Bounds on ground-state correlations in the ionic Hubbard model on the trimerized chain at n = 1

Spin-½ electrons move on an infinite one-dimensional lattice with sites A, B, C, D, E and F in each cell. Each cell's bonds, with the far end's cell offset in brackets, are of three types:
  α (in trimers): A–B, B–C, with t = 1
  β (in trimers): D–E, E–F, with t = 1
  γ (between trimers): C–D, F–A(1), with t = 0.3
Each site has two bonds.

  H = −Σ_bonds t T_ij + Σ_sites [(U/2) q_i² + ε q_i],

with T_ij = Σ_σ (c†_iσ c_jσ + h.c.) and q_i = n_i − 1. Here U = 16; ε = 2 on A, C and E; ε = −2 on B, D and F. There is n = 1 electron per site, and e is the ground-state energy per site. What can be proved about ⟨S(C0)·S(D0)⟩ and ⟨T(C0,D0)⟩, with S_i the spin at i, and about other local means, in any ground state averaged over the translations and point symmetries of H? Sites are named by position, so B1 is site B of cell 1.

Bounds and proved ranges are rounded outwards (lower ends down, upper ends up), and a tiny safety margin can shift even round values. Percentages and ratios come from the printed numbers.

Averaging also over spin rotations and the particle–hole symmetry changes none of the means bounded here. The state's expectation values (moments) have the given density, and obey four more kinds of constraint. Minimizing and maximizing a mean over all symmetric moments that do so is a semidefinite program, whose dual certifies the range.

Positivity: ⟨O†O⟩ ≥ 0 for every O on one bond, and for all linear combinations of the following. Operators are taken from windows: those of radius 0 to 3, counted in bonds, around the sites D0 E0 hold 2, 4, 6 and 8 sites. The largest supplies c_i; b_i. That of radius 2 supplies S_i; {n_i, n_i²}; c_i c_i; c†_i c_j; c_i c_j; q_i c_j; S_i c_j; c†_i c_j c_j; S_i S_j; S_i c_l. Here a pair i, j is a bond; l is two bonds from i; b_iσ = (2n_i,−σ − 1)c_iσ. Adjoints and all spin components are included. Positivity is also imposed for all O on the sites A0 B0 C0, D0 E0 F0, B0 C0 D0 and C0 D0 E0. These involve 772 moments and give e ≥ −0.13596.

Energy: a ground state lies below every trial state. Uncorrelated sites, filled at random so as to minimize just the on-site terms, have energy 0. A Hartree–Fock state (local spins up to 0.49, hardly any net spin) gives e ≤ −0.09246. Matrix-product states of bond dimension 16 and 40 give e ≤ −0.13441 and −0.13444. So the moments' energy is held below −0.13444.

Stationarity: ⟨[H, O]⟩ = 0 for every number-conserving O. A search among O of low degree gave 50 independent equations with no new moments, raising the bound to −0.13589. Examples follow. We write P_ij = c†_i↑ c†_i↓ c_j↓ c_j↑ + h.c., X_ij = Σ_σ (c†_iσ c_jσ + h.c.)(n_i,−σ − ½), Y_ij = Σ_σ (c†_iσ c_jσ + h.c.)(n_i,−σ − n_j,−σ)², S_ij = ½ c†_i σ c_j + h.c. (σ being the Pauli matrices) and R_kij = c†_k↑ c†_k↓ (c_i↓ c_j↑ + c_j↓ c_i↑) + h.c.
O = Σ_σ (n_i,−σ − ½) c†_iσ c_jσ − h.c., with i = D0, j = C0, gives after merging equivalent terms
  −0.3 + 0.6⟨q(D0)²⟩ + ⟨X(D0,B0)⟩ − 0.3⟨q(C0) q(D0)⟩ + 1.2⟨S(C0)·S(D0)⟩ + 0.6⟨P(C0,D0)⟩ − 4⟨X(D0,C0)⟩ + 8⟨Y(C0,D0)⟩ − 0.5⟨q(D0) T(C0,E0)⟩ + 2⟨S(D0)·S(C0,E0)⟩ + ⟨R(D0,C0,E0)⟩ = 0.
From the best trial state's unrounded means these terms are about −0.30, 0.01, 0.004, 0.0002, −0.27, 0.0004, −0.04, 0.59, 0.003, −0.01 and 0.01, which cancel to two decimals.
O = Σ_σ c†_iσ c_jσ − h.c., with i = D0, j = C0, gives after merging equivalent terms
  −0.6⟨q(C0)⟩ + 0.6⟨q(D0)⟩ + ⟨T(B0,D0)⟩ − 4⟨T(C0,D0)⟩ − 16⟨X(C0,D0)⟩ + 16⟨X(D0,C0)⟩ − ⟨T(C0,E0)⟩ = 0.
From the best trial state's unrounded means these terms are about 0.004, 0.004, 0.002, −0.302, 0.145, 0.145 and 0.002, which cancel to three decimals.
O = Σ_σ (n_i,−σ − ½) c†_iσ c_jσ − h.c., with i = A1, j = B1, gives after merging equivalent terms
  −1 + 2⟨q(A1)²⟩ − ⟨q(A1) q(B1)⟩ + 4⟨S(A1)·S(B1)⟩ + 2⟨P(A1,B1)⟩ + 4⟨X(A1,B1)⟩ + 8⟨Y(A1,B1)⟩ + ⟨X(A1,C1)⟩ − 0.15⟨q(A1) T(F0,B1)⟩ + 0.6⟨S(A1)·S(F0,B1)⟩ + 0.3⟨R(A1,F0,B1)⟩ = 0.
From the best trial state's unrounded means these terms are about −1.00, 0.03, 0.01, −1.94, 0.02, −0.18, 3.05, 0.01, 0.0009, −0.003 and 0.002, which cancel to two decimals.

Stability: the state is a ground state of H − μN for some chemical potential μ, so ⟨O†[H − μN, O]⟩ ≥ 0. This is imposed for linear combinations of one-site operators from the window of radius 2. Particle–hole symmetry allows μ = 0, so they may add or remove particles. For Hermitian O it is the sum rule ⟨[O, [H, O]]⟩ ≥ 0:
  O = q(C0) gives ⟨T(B0,C0)⟩ + 0.3⟨T(C0,D0)⟩ ≥ 0.

The table has the proved ranges as constraints are added, and then as some are weakened again.
constraints | ⟨S(C0)·S(D0)⟩ | ⟨T(C0,D0)⟩ | seconds
single bonds and energy | −0.749 to 0.250 | −0.8186 to 1.2431 | 0.1
positivity and energy | −0.420 to −0.164 | 0.0480 to 0.1639 | 3
+ stationarity | −0.418 to −0.171 | 0.0711 to 0.1186 | 3
+ stability | −0.418 to −0.171 | 0.0711 to 0.1186 | 3
all four, with the mean-field ceiling −0.09246 | −0.680 to 0.246 | −0.0001 to 0.1701 | 3
no energy ceiling | −0.743 to 0.250 | −0.0001 to 0.1830 | 3
no energy ceiling and no stability | −0.743 to 0.250 | −0.5998 to 0.6335 | 2
For ⟨S(C0)·S(D0)⟩, stationarity narrows the range by 3.5%. With no ceiling it is 4.0 times as wide. For ⟨T(C0,D0)⟩, stationarity narrows the range by 59%. With no ceiling it is 3.9 times as wide, and there stability cuts 85% of the range.

With all constraints, the proved ranges are these, beside uncertified values.
mean | bonds apart | proved range | best trial state | mean field
⟨T(C0,D0)⟩ | 1 | 0.0711 to 0.1186 | 0.0756 | 0.0790
⟨S(C0)·S(D0)⟩ | 1 | −0.418 to −0.171 | −0.221 | −0.246
⟨q(C0) q(D0)⟩ | 1 | −0.0018 to −0.0006 | −0.0008 | −0.0009
⟨P(C0,D0)⟩ | 1 | 0.0005 to 0.0015 | 0.0007 | 0.0007

The sign of the spin correlation is antiferromagnetic for ⟨S(C0)·S(D0)⟩. The ranges exclude none of the mean-field values. The energy itself is known to 1.1% of the 0.13444 gained over the uncorrelated sites: −0.13589 ≤ e ≤ −0.13444.